Consistent marginals for the XXZ chain with three-spin hopping

Each site n ∈ ℤ has a spin ½, with Pauli matrices Xₙ, Yₙ, Zₙ, and

H = Σₙ [XₙXₙ₊₁ + YₙYₙ₊₁ + 0.5 (XₙZₙ₊₁Xₙ₊₂ + YₙZₙ₊₁Yₙ₊₂) − 0.75 ZₙZₙ₊₁].

Bound the ground-state energy per site, e, by requiring a cluster's density matrix to look translation invariant.

Gaps and percentages come from the printed, rounded numbers.

On sites 1, 2, 3, sharing each term equally among its copies gives

K = (1/2) (X₁X₂ + X₂X₃ + Y₁Y₂ + Y₂Y₃ + X₁Z₂X₃ + Y₁Z₂Y₃) − (3/8) (Z₁Z₂ + Z₂Z₃),

whose translates add up to H. The sectors of K begin at −(1 + √177)/8 ≈ −1.78802 for even parity of the number of steps down from all spins up and −1 for odd. So e ≥ −1.7881 (bounds are verified and rounded outwards). Averaged over translations, the true state has the same reduced density matrix (marginal) on sites 1, 2 and on 2, 3, and minimizing ⟨K⟩ under that condition raises the bound to −1.75. To see what matters, each row below requires one more operator to have the same mean on all its copies in the cluster. Each was picked for its gain and simplicity, from up to 13 tried at that step.

operator | copies' means in the previous optimal density matrix | e ≥ | part of the full gain so far
Zₙ | −0.24, −0.53, −0.24 | −1.75 | 100%

The multipliers of these conditions add terms that cancel between translates. Rounded, they give the certificate

K′ = 0.5 X₁X₂ + 0.5 X₂X₃ + 0.5 Y₁Y₂ + 0.5 Y₂Y₃ + 0.5 X₁Z₂X₃ + 0.5 Y₁Z₂Y₃ − 0.375 Z₁Z₂ − 0.375 Z₂Z₃ + 0.125 Z₁ − 0.25 Z₂ + 0.125 Z₃.

On ↑↑↑, ↑↓↓, ↓↑↓, ↓↓↑ the matrix is [[−0.75, 0, 0, 0], [0, 0.25, 1, −1], [0, 1, 0.25, 1], [0, −1, 1, 0.25]]. The sectors of K′ begin at −1.75 for even parity and −1.25 for odd. So e ≥ −1.75.

Matrix-product states of bond dimension χ give e ≤ −1.256 (χ = 2), −1.270 (χ = 4) and −1.273 (χ = 8 to 32). The best product state found has −1.129, so the correlation energy is about 0.144. The table's three lower bounds impose no condition, equal means for the terms of H, and equal marginals. The gap from the third to −1.273 is given relative to the correlation energy.

cluster | states | no condition | terms of H | marginals | gap | time
1, 2, 3 | 8 | −1.7881 | −1.7881 | −1.75 | 331% | 0.4 s
1…4 | 16 | −1.503 | −1.5 | −1.5 | 158% | 0.02 s
1…5 | 32 | −1.367 | −1.362 | −1.362 | 62% | 0.03 s
1…6 | 64 | −1.388 | −1.343 | −1.342 | 48% | 0.07 s
1…7 | 128 | −1.372 | −1.337 | −1.337 | 44% | 0.6 s

Hence −1.337 ≤ e ≤ −1.273. The lower bound comes from the marginals on sites 1…7, by a separate certificate that is not printed. On sites 1…7, operators outside H add nothing to the digits of −1.337.

uncertified mean | optimum on 3 spins | on 7 | trial state
XₙXₙ₊₁ | −0.667 | −0.511 | −0.499
YₙYₙ₊₁ | −0.667 | −0.511 | −0.485
XₙZₙ₊₁Xₙ₊₂ | −0.667 | −0.350 | −0.308
YₙZₙ₊₁Yₙ₊₂ | −0.667 | −0.350 | −0.298
ZₙZₙ₊₁ | −0.333 | −0.047 | −0.018
Zₙ | −0.333 | −0.429 | −0.428

The optimum has entropy under 0.01 bits on sites 1, 2, 3 but 0.92 on 1, 2, a drop that no translation-invariant state can have. On 1…7 the drop is 0.86 bits.

With coefficient g on O = ZₙZₙ₊₁, equal marginals within sites 1…6 and freshly optimized trial states with χ ≤ 16 give:

g | e ≥ | e ≤ | product state | gap | ⟨O⟩ at the optimum | in the trial state
−0.375 | −1.409 | −1.312 | −1.080 | 42% | −0.198 | −0.178
−0.75 | −1.342 | −1.273 | −1.129 | 48% | −0.131 | −0.018
−1.125 | −1.376 | −1.311 | −1.241 | 93% | 0.333 | 0.247
−1.5 | −1.500001 | −1.499999 | −1.500000 | too little correlation energy | 0.777 | 1.000
−2.25 | −2.250001 | −2.249999 | −2.250000 | too little correlation energy | 1.000 | 1.000